A stack of four layers of electrons and holes

Fermions with the Coulomb interaction fill parallel planes, each with density 1/(πr_s²) and a neutralizing background in that plane, with no tunnelling. In Hartree units, we bound the ground-state energy per particle, ε, for d = 0.3, 0.8 and 3.

Layer | Height z | Charge | r_s | Flavours | Principal masses
1 | 0 | −1 | 1.5 | 1 | 0.5, 2
2 | d | −1 | 1 | 1 | 1, 5
3 | 2d | 1 | 1.5 | 6 | 2, 10
4 | 3d | 1 | 1 | 4 | 2, 10

Bounds on ε are rounded outwards (lower ones down, upper ones up). Gaps and the trial's gain come from the printed numbers.

A layer with ν flavours has kinetic energy at least t = 1/(ν m r_s²), and its Fermi sea has the exchange energy −8/(3π√ν r_s), with m the masses' geometric mean and exchange reduced by the ellipse. From above, each layer is independently a sea, a polarized sea or a crystal (a polarized determinant of Gaussians on a triangular lattice). Let x be its share of the particles.

Layer | Share x | t | Exchange | Best state | Kinetic | Potential
1 | 4/26 | 0.44444 | −0.549 | sea | 0.4444 | −0.5493
2 | 9/26 | 0.44721 | −0.816 | sea | 0.4472 | −0.8157
3 | 4/26 | 0.01656 | −0.222 | polarized | 0.0994 | −0.5438
4 | 9/26 | 0.05590 | −0.408 | polarized | 0.2236 | −0.8157
So Σxt = 0.24508 and ε ≤ −0.417.

From below (Onsager, Lieb–Narnhofer), smear each charge of layer i, and its background, over a ball of radius Rᵢ, and let zᵢⱼ be the layers' distances. By Newton's theorem that can only lower repulsion, and leaves attraction alone if Rᵢ + Rⱼ ≤ zᵢⱼ. The smeared energy is positive, once the self-energies 3x/(5R) are added. A sheet's potential is −2πn|z|, so unsmearing the backgrounds costs xᵢ⟨|zᵢⱼ + h − h′| − zᵢⱼ⟩/r_s,j² for each ordered pair of layers, h and h′ being heights in their balls. Within a layer that's 18xR/(35r_s²). For hollow shells 3/5 and 18/35 become 1/2 and 2/3.

d = 0.3 | 1 | 2 | 3 | 4
R | 0.476 | 0.176 | 0.124 | 0.424
R/r_s | 0.32 | 0.18 | 0.083 | 0.42
self-energy | 0.19392 | 1.18007 | 0.74442 | 0.48984
own background | 0.01674 | 0.03133 | 0.00436 | 0.07548
Opposite charges about touch for 1–3 (0.476 + 0.124 ≤ 0.6), 2–3 (0.176 + 0.124 ≤ 0.3), 1–4 (0.476 + 0.424 ≤ 0.9) and 2–4 (0.176 + 0.424 ≤ 0.6). The overlap 1–2 (0.476 + 0.176 > 0.3) costs 0.00514 and 3–4 (0.124 + 0.424 > 0.3) costs 0.00234. So ε ≥ 0.24508 − 2.60825 − 0.12791 − 0.00748, which certifies −2.499.

d = 0.8 | 1 | 2 | 3 | 4
R | 1.15 | 0.46 | 0.34 | 1.02
R/r_s | 0.77 | 0.46 | 0.23 | 1.0
self-energy | 0.08027 | 0.45151 | 0.27149 | 0.20362
own background | 0.04044 | 0.08189 | 0.01196 | 0.18158
Opposite charges about touch for 2–3 (0.46 + 0.34 ≤ 0.8). The overlap 1–2 (1.15 + 0.46 > 0.8) costs 0.00889 and 3–4 (0.34 + 1.02 > 0.8) costs 0.00346. So ε ≥ 0.24508 − 1.00689 − 0.31587 − 0.01235, which certifies −1.091.

d = 3 | 1 | 2 | 3 | 4
R | 1.62 | 1.08 | 1.62 | 1.08
R/r_s | 1.1 | 1.1 | 1.1 | 1.1
self-energy | 0.05698 | 0.19231 | 0.05698 | 0.19231
own background | 0.05697 | 0.19226 | 0.05697 | 0.19226
No two layers' balls overlap. So ε ≥ 0.24508 − 0.49858 − 0.49846, which certifies −0.752.

ε ≥ | d = 0.3 | d = 0.8 | d = 3
equal shells | −3.172 (R = 0.15) | −1.227 (R = 0.4) | −0.807 (R = 0.95)
unequal shells | −2.116 | −1.021 | −0.792
unequal balls | −2.499 | −1.091 | −0.752
best gap/0.662, the trial's gain over Σxt | 257% | 91% | 51%